Rydberg blockade on a 26-site patch of the triangular lattice, at detuning Δ = 2

26 atoms sit on a triangular grid of spacing 1 (dots are empty):
 .   .   .   .   .   1   2
   .   .   3   4   5   6
 .   .   7   8   9  10   .
  11  12  13  14  15  16
 .  17  18  19  20   .   .
  21  22  23  24   .   .
25  26   .   .   .   .   .
A radius of 1.3 blockades 55 pairs. No such pair may be doubly excited. In units of half the Rabi frequency, H = −Σ σˣᵢ − Δk on the allowed configurations, where k counts excited atoms and Δ = 2. Bound the lowest energy E₀.

Bounds, including those on Hψ/ψ, ⟨k⟩ and the cliques' levels, are rounded outwards (lower ones down, upper ones up). Widths come from the printed bounds.

Keeping the blockade only inside the cliques {1,2,6}, {3,7,8}, {4,5,9}, {10,15,16}, {11,12,17}, {13,14,19}, {18,22,23}, {20,24}, {21,25,26} enlarges the space, which can only lower the energy. Each clique is then a superatom whose drive grows as √size, with lowest level −(2 + √(4 + 4×3))/2 = −3 and −(2 + √(4 + 4×2))/2 > −2.733, so E₀ ≥ −8×3 − 2.733 = −26.733.

Off-diagonal elements are ≤ 0, so E₀ ≥ min Hψ/ψ for any ψ > 0 (Barta). The N(k) configurations with k excitations leave at most F(k) atoms free to be excited. Take ψ = 1ᵏ. Then Hψ/ψ (last column) is lowest for an excited set that leaves the most free:
k | N | such a set | its free atoms | F | −k − 2k − F ≥
0 | 1 | {} | {1…26} | 26 | −26
1 | 26 | {2} | {3,4,5,7…26} | 23 | −26
2 | 270 | {2,11} | {3,4,5,7,8,9,10,13,14,15,16,18…26} | 20 | −26
3 | 1452 | {2,5,16} | {3,7,8,11,12,13,14,17…26} | 17 | −26
4 | 4388 | {2,3,5,16} | {11,12,13,14,17…26} | 14 | −26
5 | 7564 | {2,3,5,11,16} | {13,14,18…26} | 11 | −26
6 | 7213 | {2,3,5,11,16,25} | {13,14,18,19,20,22,23,24} | 8 | −26
7 | 3524 | {3,9,11,13,16,20,23} | {1,2,6,21,25,26} | 6 | −27
8 | 782 | {1,3,9,11,13,16,20,23} | {21,25,26} | 3 | −27
9 | 58 | {1,3,9,11,13,16,20,21,23} | {} | 0 | −27
So this ψ gives E₀ ≥ −27.00. From above, ψ = 1.5ᵏ weights the rows by N×2.25ᵏ, mostly k = 4 (3.6%), k = 5 (13.9%), k = 6 (29.9%), k = 7 (32.9%), k = 8 (16.4%) and k = 9 (2.7%). The unrounded weights give ⟨k⟩ ≥ 6.510, so E₀ ≤ −(2 + 2/1.5)⟨k⟩ ≤ −21.70.

Now let ψ be any function of k. Barta gives E₀ ≥ −26.62 if every ratio r(k) = ψ(k+1)/ψ(k) has F(k)r(k) ≤ 26.62 − 2k − k/r(k−1). Rounding each down:
  r(0) = 26.62/26 → 1.023
  r(1) = (26.62 − 2 − 1/1.023)/23 → 1.027
  r(2) = (26.62 − 4 − 2/1.027)/20 → 1.033
  r(3) = (26.62 − 6 − 3/1.033)/17 → 1.042
  r(4) = (26.62 − 8 − 4/1.042)/14 → 1.055
  r(5) = (26.62 − 10 − 5/1.055)/11 → 1.08
  r(6) = (26.62 − 12 − 6/1.08)/8 → 1.133
  r(7) = (26.62 − 14 − 7/1.133)/6 → 1.073
  r(8) = (26.62 − 16 − 8/1.073)/3 → 1.054
and finally 26.62 − 18 − 9/1.054 ≈ 0.081 ≥ 0. This is a tridiagonal eigenproblem with squared off-diagonals (k+1)F(k) = 26, 46, 60, 68, 70, 66, 56, 48, 27. Rayleigh's upper bound replaces F(k) by its mean (k+1)N(k+1)/N(k), giving 26, 2²×270/26 ≈ 41.5, 3²×1452/270 ≈ 48.4, 4²×4388/1452 ≈ 48.4, 5²×7564/4388 ≈ 43.1, 6²×7213/7564 ≈ 34.3, 7²×3524/7213 ≈ 23.9, 8²×782/3524 ≈ 14.2, 9²×58/782 ≈ 6.01.

Or each excited atom brings its own factor:
atoms | neighbours | factor | true occupation ≈
2, 25 | 2: {1,6} | 1.01 | 0.43
11, 16 | 11: {12,17} | 1.2 | 0.74
1, 26 | 1: {2,5,6} | 1.01 | 0.19
3, 24 | 3: {4,7,8} | 1.35 | 0.44
4, 23 | 4: {3,5,8,9} | 1.02 | 0.32
6, 21 | 6: {1,2,5,10} | 0.99 | 0.14
7, 20 | 7: {3,8,12,13} | 1.02 | 0.38
5, 22 | 5: {1,4,6,9,10} | 1.02 | 0.14
10, 17 | 10: {5,6,9,15,16} | 1.02 | 0.08
12, 15 | 12: {7,11,13,17,18} | 0.81 | 0.004
8, 19 | 8: {3,4,7,9,13,14} | 0.51 | 0.002
9, 18 | 9: {4,5,8,10,14,15} | 1.02 | 0.33
13, 14 | 13: {7,8,12,14,18,19} | 1.2 | 0.40
Of the 25,278 configurations, none is worse than the first of these three:
  none excited, all free: −4×1.01 − 2×1.35 − 10×1.02 − 2×0.99 − 2×0.51 − 4×1.2 − 2×0.81 ≥ −26.360
  {2} excited, {3,4,5,7…26} free: −2 − 1/1.01 − 2×1.35 − 10×1.02 − 2×0.51 − 4×1.2 − 2×0.81 − 0.99 − 2×1.01 ≥ −26.341
  {2,5,8,12,15,19,22,25} excited, none free: −16 − 2/1.01 − 2/1.02 − 2/0.51 − 2/0.81 ≥ −26.332
So E₀ ≥ −26.360, against −27.00 with one factor.

Barta's and Rayleigh's bounds, each optimized separately, with parameters counted after symmetry and widths relative to the 5.346 that driving provably gains below −18:
  ψ(k), from the two tridiagonal eigenvalues (9 parameters): [−26.6101, −21.8412], 89%
  a factor per excited atom (13 parameters, 0.1 s): [−26.3358, −22.8141], 66%
  × a function of k (21 parameters, 0.4 s): [−25.6251, −22.8346], 52%
  × a factor per free atom (32 parameters, 1 s): [−24.0973, −23.2058], 17%
  × pair factors at distance 2 in the blockade graph (66 parameters, 8 s): [−23.8064, −23.2760], 9.9%
  eigenvector (all 25,278 configurations, 0.1 s): [−23.3461, −23.3460]

Eigenvectors also give E₀ ≥ −21.5936 at Δ = 1.75 and −25.175 at 2.25. By concavity in Δ, the ground state's ⟨k⟩ lies between 4(23.346 − 21.5936) = 7.0096 and 4(25.175 − 23.346) = 7.316.